One proton and three neutrons in the 0f7/2 shell with J = 0 and J = 2 pairing: bounds on the lowest I = 1, T = 1 level

One proton and three neutrons occupy one j = 7/2 orbit, a finite basis of 16 states, as in the simplest model of ⁴⁴Sc on a ⁴⁰Ca core. In MeV,
H = −n₀ − 0.5 n₂,
where n_J counts the pairs of angular momentum J = 0, …, 7 (isospin 1 for even J, 0 for odd). Bound E, the lowest of the three levels with total spin I = 1 and isospin T = 1.

Bounds are rounded outwards (lower ones down, upper ones up). Gaps and percentages come from the printed numbers.

⟨H⟩ depends only on the mean n_J ≥ 0, so minimizing it under any conditions that every state obeys bounds E from below. There are 4·3/2 = 6 pairs, so E ≥ 6·(−1) = −6. Written as a sum over pairs, T² fixes Y = n₀ + n₂ + n₄ + n₆ at T(T + 1)/2 + 3·4·2/8 = 4. Likewise I² fixes X = 2 n₁ + 6 n₂ + 12 n₃ + 20 n₄ + 30 n₅ + 42 n₆ + 56 n₇ at I(I + 1) + 4·2·j(j + 1) = 2 + 126 = 128. These sum rules give −3.62, at n₀ = 76/21, n₆ = 8/21 and n₇ = 2.

The square of the rank-k multipole operator (k = 2, …, 7) can't be negative. Recoupled into pairs, it is G_k = 4 + 2 Σ R_k(J) n_J ≥ 0, with R_k(J) = −8(−1)^J{7/2 7/2 J; 7/2 7/2 k} (a 6j symbol). The isovector one (k ≥ 1) is G′_k = 12 + 2 (Σ_(J even) − 3 Σ_(J odd)) R_k(J) n_J ≥ 0. The SO(5) quasi-spin Casimir gives n₀ = [(4 − v)(18 − v)/4 + t(t + 1) − 2]/8 at seniority v and reduced isospin t. State counting allows (v, t) = (2, 0) and (4, 1), with n₀ = 3/4 and 0, so n₀ ≤ 3/4.

Of these 14 inequalities the minimum violates five. Each step imposes the violated one that raises the bound most. Only the closest runners-up are named, and bounds come from the unrounded minima.
1. Imposing n₀ ≤ 3/4 gives E ≥ −2.38, at n₀ = 3/4, n₂ = 13/4, n₅ = 7/52 and n₇ = 97/52. In its place, G₇ (which was −3.2) would give −2.61, G₃ (which was −2.8) would give −3.06 and G₅ (which was −3.3) would give −3.21.
2. G′₁ = 12 − (126 n₀ − 354 n₁ + 102 n₂ − 234 n₃ + 46 n₄ − 18 n₅ − 42 n₆ + 294 n₇)/63 is −24/7 there. Imposing G′₁ ≥ 0 gives E ≥ −2.19, at n₀ = 3/4, n₂ = 23/8, n₅ = 17/26, n₆ = 3/8 and n₇ = 35/26. In its place, G₇ (which was −0.53) would give −2.27.
3. G₇ = 4 − (12870 n₀ − 10010 n₁ + 6006 n₂ − 2730 n₃ + 910 n₄ − 210 n₅ + 30 n₆ − 2 n₇)/6435 is −0.163 there. Imposing G₇ ≥ 0 gains nothing, but moves the minimum to n₀ = 3/4, n₁ ≈ 0.110, n₂ = 23/8, n₅ ≈ 0.426, n₆ = 3/8 and n₇ ≈ 1.46.
Now all 14 hold. The linear program's multipliers give a certificate, in which no term after the first is negative in this sector. Using Σ n_J = 6,
H = −35/16 + (11/36) n₄ + (5/12) (3/4 − n₀) + (7/128) G′₁ − (7/48) (Y − 4) + (1/96) (X − 128) ≥ −35/16.
Leaving out one group at a time, the linear program falls to −2.42 without seniority and to −2.27 without the G′_k, and can spare the even-rank G_k or the odd-rank G_k.

Trial states in this sector bound E from above. One of greatest G₂, with n_J ≈ 0.17, 0.58, 2.34, 0.42, 0.47, 0.01, 1.02, 0.98, gives E ≤ −1.33. The best I = 1, T = 1 vector in 41 determinants (20 ms), with n_J ≈ 0.04, 0.35, 2.67, 0.61, 0.30, 0.07, 0.99, 0.97, gives E ≤ −1.37. The best vector's excess of 0.82 MeV over −2.19 comes from the certificate's terms (multiplier times value in the unrounded state), led by (7/128)·7.78 for G′₁ (52%), (5/12)·0.709 for (3/4 − n₀) (36%) and (11/36)·0.301 for n₄ (11%). The other 1% is rounding.

For O of the form a†a†a† (T1) or a†a†a (T2), the three-body terms of O†O + OO† ≥ 0 cancel, which leaves 37 matrix conditions on the n_J, of size ≤ 8. Another minimum of the linear program violates seven, above all T2 at rank 7/2 and isospin 1/2. That one implies −7 n₀ + 32 n₁ − 3 n₂ + 12 n₃ + 3 n₄ + 5 n₅ + 6 n₆ − 2 n₇ ≥ 0, where step 3 has −8.9, and this cut alone gives −2.11. With all 37, a minimum (uncertified) has n_J ≈ 0.75, 0.57, 2.50, 0.00, 0.00, 0.00, 0.75, 1.43.
conditions | E ≥ | gap | time
sum rules | −3.62 | 259% | <1 ms
linear program | −2.19 | 94% | 2 ms
+ T1 | −2.19 | 94% | 30 ms
+ T2 | −2.00 | 72% | 60 ms
Gaps to the upper bound are shares of the 0.87 MeV of binding below −0.50, the mean energy of all T = 1 states. So −2.00 ≤ E ≤ −1.37 MeV, with the lower bound from the T2 row, whose own certificate isn't printed.